Chiral Rabi model with a Kerr term: which of two sectors lies lower

A doublet (σz = ±1, σ₊ = σ₋† = |↑⟩⟨↓|) couples to untruncated oscillators a and b. In units of a's quantum,
H = a†a + b†b + 2.5σz + 0.02a†²a² + 0.2(aσ₊ + a†σ₋) + 0.2(b†σ₊ + bσ₋).
E₁ is the lowest energy among the states that H connects to |0,0,↓⟩ (no quanta in a, none in b), and E₂ the same for |0,1,↓⟩. Enclose E₂ − E₁.

Bounds are rounded outwards (lower ones down, upper ones up), and pivots are rounded down. Gaps come from the printed numbers.

First sector. aσ₊ annihilates |0,0,↓⟩, and b†σ₊ and a†σ₋ alternately generate |0,0,↓⟩, |0,1,↑⟩, |1,1,↓⟩, |1,2,↑⟩, |2,2,↓⟩, …. In this chain d(n) = ⟨n|H|n⟩ and β(n) = ⟨n−1|H|n⟩², counting sites from 0.
|j,j,↓⟩: d(2j) = j + j − 2.5 + 0.02j(j−1) = 0.02j² + 1.98j − 2.5, β(2j) = 0.04j.
|j,j+1,↑⟩: d(2j+1) = j + (j+1) + 2.5 + 0.02j(j−1) = 0.02j² + 1.98j + 3.5, β(2j+1) = 0.04(j+1).
Thus d = −2.5, 3.5, −0.5, 5.5, 1.54, 7.54, 3.62, 9.62, … and β = 0, 0.04, 0.04, 0.08, 0.08, 0.12, 0.12, 0.16, ….

Second sector. aσ₊ annihilates |0,1,↓⟩, and b†σ₊ and a†σ₋ alternately generate |0,1,↓⟩, |0,2,↑⟩, |1,2,↓⟩, |1,3,↑⟩, |2,3,↓⟩, ….
|j,j+1,↓⟩: d(2j) = j + (j+1) − 2.5 + 0.02j(j−1) = 0.02j² + 1.98j − 1.5, β(2j) = 0.04j.
|j,j+2,↑⟩: d(2j+1) = j + (j+2) + 2.5 + 0.02j(j−1) = 0.02j² + 1.98j + 4.5, β(2j+1) = 0.04(j+2).
Thus d = −1.5, 4.5, 0.5, 6.5, 2.54, 8.54, 4.62, 10.62, … and β = 0, 0.08, 0.04, 0.12, 0.08, 0.16, 0.12, 0.2, ….

In the first sector, ψ = (50, −2) has Σψ² = 2504 and Σdψ² = −6250 + 14 = −6236, and the links subtract 2(100√0.04) ≥ 40, so ⟨H⟩ ≤ (−6236 − 40)/2504 ≤ −2.506. For any weight q > 0, a link can lower the energy by at most qψ(n)² + (β/q)ψ(n−1)², by a completed square. So H ≥ diag R, with R(n) = d(n) − q(n) − β(n+1)/q(n+1) and q(0) = 0. In the second sector, q(2j) = 1.6j and q(2j+1) = 1.6(j+2) give
R(2j) = 0.02j² + 1.98j − 1.5 − 1.6j − 0.025 = 0.02j² + 0.38j − 1.525,
R(2j+1) = 0.02j² + 1.98j + 4.5 − 1.6(j+2) − 0.025 = 0.02j² + 0.38j + 1.275.
Beyond site 3, R(n) ≥ R(4) = −0.685 ≥ x = −1.515, so there the pivots of H − x, eliminated inwards by p(n) = d(n) − x − β(n+1)/p(n+1), are at least q(n). From q(4) = 3.2, rounding down:
p(3): 8.015 − 0.08/3.2 → 7.99
p(2): 2.015 − 0.12/7.99 → 1.999
p(1): 6.015 − 0.04/1.999 → 5.994
p(0): 0.015 − 0.08/5.994 → 0.001
All are positive, so E₂ ≥ −1.515 > −2.506 ≥ E₁.

Conversely, for E₂, ψ = (20, −1) has Σψ² = 401 and Σdψ² = −600 + 4.5 = −595.5, and the links subtract 2(20√0.08) ≥ 11.31, so ⟨H⟩ ≤ (−595.5 − 11.31)/401 ≤ −1.513. For E₁, q(2j) = 1.6j and q(2j+1) = 1.6(j+1) give
R(2j) = 0.02j² + 1.98j − 2.5 − 1.6j − 0.025 = 0.02j² + 0.38j − 2.525,
R(2j+1) = 0.02j² + 1.98j + 3.5 − 1.6(j+1) − 0.025 = 0.02j² + 0.38j + 1.875.
Beyond site 3, R(n) ≥ R(4) = −1.685 ≥ x = −2.508, and from q(4) = 3.2:
p(3): 8.008 − 0.08/3.2 → 7.983
p(2): 2.008 − 0.08/7.983 → 1.997
p(1): 6.008 − 0.04/1.997 → 5.987
p(0): 0.008 − 0.04/5.987 → 0.001
Hence 0.991 ≤ E₂ − E₁ ≤ −1.513 + 2.508 = 0.995.

With more digits, and the two gaps' sum relative to the splitting of about 0.993:
last site kept | E₁ | E₂ | both gaps/splitting | decided | time
1 | [−2.506688, −2.506659] | [−1.513360, −1.513303] | 8.7e-5 | yes | 7 ms
2 | [−2.50668171, −2.50668142] | [−1.51334840, −1.51334783] | 8.7e-7 | yes | 7 ms
3 | [−2.5066815353, −2.5066815348] | [−1.5133481689, −1.5133481678] | 1.6e-9 | yes | 8 ms
So 0.9933333659 ≤ E₂ − E₁ ≤ 0.9933333675 from the last row, against 1 without the coupling. The last row's upper states have ⟨a†a⟩ ≈ 1.12e-5, ⟨b†b⟩ ≈ 0.00113 and ⟨σz⟩ ≈ −0.998, against ⟨a†a⟩ ≈ 2.23e-5, ⟨b†b⟩ ≈ 1.00 and ⟨σz⟩ ≈ −0.996 (uncertified).

With the couplings scaled by λ:
λ | E₂ − E₁
0.25 | [0.999, 1.000]
0.5 | [0.998, 0.999]
0.75 | [0.996, 0.997]
1 | [0.993, 0.994]
1.25 | [0.989, 0.990]
1.5 | [0.985, 0.986]
2 | [0.973, 0.974]